Squares of differential operators for a quartic dispersion

(a) On the line, with p = −i d/dx, let H = p⁴ + (1/2)px²p + 3x⁴. Enclose E₀, the infimum of ⟨H⟩.
(b) As in (a), with H = p⁴ + 4px²p + 3x⁴.
(c) As in (a), with H = p⁴ + 6px²p + 3x⁴.

Bounds are rounded outwards (lower ones down, upper ones up). Gaps and percentages come from the rounded numbers as printed.

(a) H is real, so take ψ real. Products are reduced by parts: ∫fψψ′ = −½∫f′ψ², ∫fψ′ψ″ = −½∫f′ψ′² and ∫fψψ″ = ∫(½f″ψ² − fψ′²).

The squares
  ‖ψ″ − (1/4)x²ψ + (2/3)ψ‖² = ⟨p⁴ + (1/2)px²p − (4/3)p² + (1/16)x⁴ − (1/3)x² − 1/18⟩
  (47/16)‖x²ψ − (56/141)ψ‖² = ⟨(47/16)x⁴ − (7/3)x² + 196/423⟩
  (4/3)‖ψ′ + (11/8)xψ‖² = ⟨(4/3)p² + (121/48)x² − 11/6⟩
  (7/48)‖xψ‖² = ⟨(7/48)x²⟩
add up to ⟨H − 67/47⟩, so E₀ ≥ 67/47 > 1.425.

Mixing xψ′ into the squares does better:
  ‖ψ″ + (69/40)x²ψ + (79/40)xψ′ + ψ‖² = ⟨p⁴ + (721/1600)px²p − (159/40)p² + (4761/1600)x⁴ − (10833/1600)x² + 99/40⟩
  (39/1600)‖x²ψ + (29/39)xψ′ − (40/39)ψ‖² = ⟨(841/62400)px²p + (39/1600)x⁴ − (167/1600)x² + 23/520⟩
  (7/195)‖xψ′ + (17/14)ψ‖² = ⟨(7/195)px²p + 17/1820⟩
  (159/40)‖ψ′ + (209/159)xψ‖² = ⟨(159/40)p² + (43681/6360)x² − 209/40⟩
  (11/1590)‖xψ‖² = ⟨(11/1590)x²⟩
These add up to ⟨H − 151/56⟩, so E₀ ≥ 151/56 > 2.696.

The state e^(−2x²/3) has ⟨p⁴⟩ = 4/3, ⟨px²p⟩ = 3/4 and ⟨x⁴⟩ = 27/64, so E₀ ≤ 4/3 + 3/8 + 81/64 = 571/192 < 2.974.

The state (1 + x²/2)e^(−x²) has ⟨p⁴⟩ = 105/83, ⟨px²p⟩ = 273/332 and ⟨x⁴⟩ = 537/1328, so E₀ ≤ 105/83 + 273/664 + 1611/1328 = 3837/1328 < 2.890.

So 2.696 ≤ E₀ ≤ 2.890, a gap of 7.5% of the height above the least value of H's Weyl symbol (2.60). Numerically (uncertified) E₀ ≈ 2.8495. On the same scale the lower bounds 1.425 and 2.696 miss it by 55% and 5.9%, and the upper bounds 2.974 and 2.890 by 4.8% and 1.6%.

(b) The squares
  ‖ψ″ − (43/25)x²ψ + (33/25)ψ‖² = ⟨p⁴ + (86/25)px²p − (66/25)p² + (1849/625)x⁴ − (2838/625)x² − 1061/625⟩
  (26/625)‖x²ψ − (3/13)ψ‖² = ⟨(26/625)x⁴ − (12/625)x² + 18/8125⟩
  (14/25)‖xψ′‖² = ⟨(14/25)px²p⟩
  (66/25)‖ψ′ + (43/33)xψ‖² = ⟨(66/25)p² + (3698/825)x² − 86/25⟩
  (64/825)‖xψ‖² = ⟨(64/825)x²⟩
add up to ⟨H − 1669/325⟩, so E₀ ≥ 1669/325 > 5.135.

Mixing xψ′ into the squares does better:
  ‖ψ″ + (5/3)x²ψ + (8/3)xψ′ + (4/3)ψ‖² = ⟨p⁴ + (34/9)px²p − (16/3)p² + (25/9)x⁴ − (80/9)x² + 14/9⟩
  (2/9)‖x²ψ + xψ′ + (1/2)ψ‖² = ⟨(2/9)px²p + (2/9)x⁴ − (4/9)x² − 1/18⟩
  (16/3)‖ψ′ + (21/16)xψ‖² = ⟨(16/3)p² + (147/16)x² − 7⟩
  (7/48)‖xψ‖² = ⟨(7/48)x²⟩
These add up to ⟨H − 11/2⟩, so E₀ ≥ 11/2 = 5.5.

The state e^(−2x²/3) has ⟨p⁴⟩ = 4/3, ⟨px²p⟩ = 3/4 and ⟨x⁴⟩ = 27/64, so E₀ ≤ 4/3 + 3 + 81/64 = 1075/192 < 5.599.

So 5.500 ≤ E₀ ≤ 5.599, a gap of 2.8% of the height above the least value of H's Weyl symbol (3.60). Numerically (uncertified) E₀ ≈ 5.5951. On the same scale the lower bounds 5.135 and 5.500 miss it by 13% and 2.6%, and the upper by 0.11%.

(c) The squares
  ‖ψ″ − (17/10)x²ψ + (27/20)ψ‖² = ⟨p⁴ + (17/5)px²p − (27/10)p² + (289/100)x⁴ − (459/100)x² − 631/400⟩
  (11/100)‖x²ψ − (1/22)ψ‖² = ⟨(11/100)x⁴ − (1/100)x² + 1/4400⟩
  (13/5)‖xψ′‖² = ⟨(13/5)px²p⟩
  (27/10)‖ψ′ + (35/27)xψ‖² = ⟨(27/10)p² + (245/54)x² − 7/2⟩
  (17/270)‖xψ‖² = ⟨(17/270)x²⟩
add up to ⟨H − 1117/220⟩, so E₀ ≥ 1117/220 > 5.077.

Mixing xψ′ into the squares does better:
  ‖ψ″ + (17/10)x²ψ + 3xψ′ + (8/5)ψ‖² = ⟨p⁴ + (28/5)px²p − (31/5)p² + (289/100)x⁴ − (493/50)x² + 29/25⟩
  (11/100)‖x²ψ + (20/11)xψ′ − (2/11)ψ‖² = ⟨(4/11)px²p + (11/100)x⁴ − (16/25)x² + 1/25⟩
  (2/55)‖xψ′ + ψ‖² = ⟨(2/55)px²p⟩
  (31/5)‖ψ′ + (40/31)xψ‖² = ⟨(31/5)p² + (320/31)x² − 8⟩
  (11/62)‖xψ‖² = ⟨(11/62)x²⟩
These add up to ⟨H − 34/5⟩, so E₀ ≥ 34/5 = 6.8.

The state e^(−2x²/3) has ⟨p⁴⟩ = 4/3, ⟨px²p⟩ = 3/4 and ⟨x⁴⟩ = 27/64, so E₀ ≤ 4/3 + 9/2 + 81/64 = 1363/192 < 7.099.

So 6.800 ≤ E₀ ≤ 7.099, a gap of 7.4% of the height above the least value of H's Weyl symbol (4.04). Numerically (uncertified) E₀ ≈ 7.0388. On the same scale the lower bounds 5.077 and 6.800 miss it by 49% and 5.9%, and the upper by 1.5%.